Local energies for hard-core bosons on a graph of six sites and nine bonds

The bonds ⟨ij⟩ are 1–2, 1–3, 1–4, 2–4, 2–5, 3–4, 3–5, 4–5, 5–6. N bosons, at most one to a site, have H = Σ [V nᵢnⱼ − t(bᵢ†bⱼ + bⱼ†bᵢ)]. Enclose the lowest eigenvalue E₀ for
  (a) N = 3; t = 3 on 2–4, 3–4, 4–5 and 2 elsewhere; V = 1 on 1–2, 1–3, 6 on 2–5, 3–5, 4–5 and −1 elsewhere
  (b) N = 3; t = 3 on 1–4, 1 on 2–5, 3–5, 5–6 and 2 elsewhere; V = −4 on 1–4, 3 on 1–2, 1–3, 5–6 and 8 elsewhere

Bounds are rounded outwards (lower ones down, upper ones up). Percentages come from the rounded numbers as printed.

(a) No off-diagonal element is positive, so by Perron–Frobenius some ground state is nonnegative and has every symmetry. Up to the site permutation (2 3), the amplitudes (with their weights) are ψ₁ on 111000 (1), ψ₂ on 110100 (2), ψ₃ on 110010 (2), ψ₄ on 110001 (2), ψ₅ on 100110 (1), ψ₆ on 100101 (1), ψ₇ on 100011 (1), ψ₈ on 011100 (1), ψ₉ on 011010 (1), ψ₁₀ on 011001 (1), ψ₁₁ on 010110 (2), ψ₁₂ on 010101 (2), ψ₁₃ on 010011 (2), ψ₁₄ on 000111 (1). The weight w counts the configurations that share an amplitude. H is symmetric for the squared norm Σ wψ², and ⟨H⟩ = Σ wψ(Hψ)/Σ wψ². On the amplitudes, H acts as
  (Hψ)₁ = 2ψ₁ − 6ψ₂ − 4ψ₃ − 2ψ₈
  (Hψ)₂ = −3ψ₁ − ψ₂ − 3ψ₃ − 2ψ₅ − 2ψ₈
  (Hψ)₃ = −2ψ₁ − 3ψ₂ + 7ψ₃ − 2ψ₄ − 3ψ₅ − 2ψ₉ − 2ψ₁₁
  (Hψ)₄ = −2ψ₃ + ψ₄ − 3ψ₆ − 2ψ₇ − 2ψ₁₀ − 2ψ₁₂
  (Hψ)₅ = −4ψ₂ − 6ψ₃ + 5ψ₅ − 2ψ₆ − 4ψ₁₁
  (Hψ)₆ = −6ψ₄ − 2ψ₅ − ψ₆ − 3ψ₇ − 4ψ₁₂
  (Hψ)₇ = −4ψ₄ − 3ψ₆ − ψ₇ − 4ψ₁₃ − 2ψ₁₄
  (Hψ)₈ = −2ψ₁ − 4ψ₂ − 2ψ₈ − 3ψ₉ − 4ψ₁₁
  (Hψ)₉ = −4ψ₃ − 3ψ₈ + 12ψ₉ − 2ψ₁₀ − 6ψ₁₁
  (Hψ)₁₀ = −4ψ₄ − 2ψ₉ − 6ψ₁₂ − 4ψ₁₃
  (Hψ)₁₁ = −2ψ₃ − 2ψ₅ − 2ψ₈ − 3ψ₉ + 11ψ₁₁ − 2ψ₁₂
  (Hψ)₁₂ = −2ψ₄ − 2ψ₆ − 3ψ₁₀ − 2ψ₁₁ − ψ₁₂ − 3ψ₁₃ − 2ψ₁₄
  (Hψ)₁₃ = −2ψ₇ − 2ψ₁₀ − 3ψ₁₂ + 5ψ₁₃ − 3ψ₁₄
  (Hψ)₁₄ = −2ψ₇ − 4ψ₁₂ − 6ψ₁₃ + 5ψ₁₄
The row sums are −10, −11, −7, −10, −11, −16, −14, −15, −3, −16, 0, −15, −5, −7, so E₀ ≥ −16 (Gershgorin).

For any positive ψ, the lowest level is a weighted average of the entry-by-entry ratios Hψ/ψ, as the overlap of ψ with that nonnegative ground state shows. So the least ratio is a lower bound (Barta), while ⟨H⟩ is an upper bound. ψ = (3, 3, 3, 4, 3, 6, 5, 4, 2, 5, 2, 5, 3, 3) gives Hψ = (−32, −35, −19, −50, −35, −71, −57, −40, −22, −62, −14, −59, −29, −33), with ratios of about −10.67, −11.67, −6.33, −12.5, −11.67, −11.83, −11.4, −10, −11, −12.4, −7, −11.8, −9.67, −11. The least gives E₀ ≥ −25/2 = −12.5, and ⟨H⟩ = (−96 − 210 − 114 − 400 − 105 − 426 − 285 − 160 − 44 − 310 − 56 − 590 − 174 − 99)/(9 + 18 + 18 + 32 + 9 + 36 + 25 + 16 + 4 + 25 + 8 + 50 + 18 + 9) = −3069/277 ≤ −11.0794.

ψ = (6, 6, 6, 14, 7, 20, 16, 7, 5, 17, 4, 16, 9, 9) gives Hψ = (−62, −70, −55, −156, −81, −230, −186, −81, −43, −198, −43, −188, −96, −105), with ratios of about −10.33, −11.67, −9.17, −11.14, −11.57, −11.5, −11.625, −11.57, −8.6, −11.65, −10.75, −11.75, −10.67, −11.67. The least gives E₀ ≥ −47/4 = −11.75, and ⟨H⟩ = (−372 − 840 − 660 − 4368 − 567 − 4600 − 2976 − 567 − 215 − 3366 − 344 − 6016 − 1728 − 945)/(36 + 72 + 72 + 392 + 49 + 400 + 256 + 49 + 25 + 289 + 32 + 512 + 162 + 81) = −9188/809 ≤ −11.3572.

Hence −11.75 ≤ E₀ ≤ −11.3572, a gap of 4.2% of the trial energy's depth below the best unsymmetrized configuration (at −2). Numerically (uncertified) E₀ ≈ −11.3874, so the lower bound has 92% of the slack.

(b) Now
  (Hψ)₁ = 6ψ₁ − 4ψ₂ − 2ψ₃ − 3ψ₈
  (Hψ)₂ = −2ψ₁ + 7ψ₂ − 2ψ₃ − ψ₅ − 2ψ₈
  (Hψ)₃ = −ψ₁ − 2ψ₂ + 11ψ₃ − ψ₄ − 2ψ₅ − 2ψ₉ − 3ψ₁₁
  (Hψ)₄ = −ψ₃ + 3ψ₄ − 2ψ₆ − ψ₇ − 2ψ₁₀ − 3ψ₁₂
  (Hψ)₅ = −2ψ₂ − 4ψ₃ + 4ψ₅ − ψ₆ − 4ψ₁₁
  (Hψ)₆ = −4ψ₄ − ψ₅ − 4ψ₆ − 2ψ₇ − 4ψ₁₂
  (Hψ)₇ = −2ψ₄ − 2ψ₆ + 3ψ₇ − 4ψ₁₃ − 3ψ₁₄
  (Hψ)₈ = −3ψ₁ − 4ψ₂ + 16ψ₈ − 2ψ₉ − 2ψ₁₁
  (Hψ)₉ = −4ψ₃ − 2ψ₈ + 16ψ₉ − ψ₁₀ − 4ψ₁₁
  (Hψ)₁₀ = −4ψ₄ − ψ₉ − 4ψ₁₂ − 2ψ₁₃
  (Hψ)₁₁ = −3ψ₃ − 2ψ₅ − ψ₈ − 2ψ₉ + 24ψ₁₁ − ψ₁₂
  (Hψ)₁₂ = −3ψ₄ − 2ψ₆ − 2ψ₁₀ − ψ₁₁ + 8ψ₁₂ − 2ψ₁₃ − ψ₁₄
  (Hψ)₁₃ = −2ψ₇ − ψ₁₀ − 2ψ₁₂ + 11ψ₁₃ − 2ψ₁₄
  (Hψ)₁₄ = −3ψ₇ − 2ψ₁₂ − 4ψ₁₃ + 11ψ₁₄
The row sums are −3, 0, 0, −6, −7, −15, −8, 5, 5, −11, 15, −3, 4, 2, so E₀ ≥ −15.

ψ = (1, 1, 1, 3, 2, 6, 3, 1, 1, 3, 1, 2, 1, 1) gives Hψ = (−3, −1, −4, −19, −8, −52, −16, 5, 3, −23, 12, −15, −4, −6), with ratios of about −3, −1, −4, −6.33, −4, −8.67, −5.33, 5, 3, −7.67, 12, −7.5, −4, −6. The least gives E₀ ≥ −26/3 ≥ −8.6667, and ⟨H⟩ = (−3 − 2 − 8 − 114 − 16 − 312 − 48 + 5 + 3 − 69 + 24 − 60 − 8 − 6)/(1 + 2 + 2 + 18 + 4 + 36 + 9 + 1 + 1 + 9 + 2 + 8 + 2 + 1) = −307/48 ≤ −6.3958.

ψ = (1, 1, 2, 7, 3, 18, 6, 1, 1, 7, 1, 5, 2, 2) gives Hψ = (−5, −4, 1, −52, −20, −135, −46, 5, −5, −53, 4, −38, −11, −14), with ratios of about −5, −4, 0.5, −7.43, −6.67, −7.5, −7.67, 5, −5, −7.57, 4, −7.6, −5.5, −7. The least gives E₀ ≥ −23/3 ≥ −7.6667, and ⟨H⟩ = (−5 − 8 + 4 − 728 − 60 − 2430 − 276 + 5 − 5 − 371 + 8 − 380 − 44 − 28)/(1 + 2 + 8 + 98 + 9 + 324 + 36 + 1 + 1 + 49 + 2 + 50 + 8 + 4) = −4318/593 ≤ −7.2816.

Hence −7.6667 ≤ E₀ ≤ −7.2816, a gap of 12% of the trial energy's depth below the best unsymmetrized configuration (at −4). Numerically E₀ ≈ −7.4080, so the lower bound has 67% of the slack.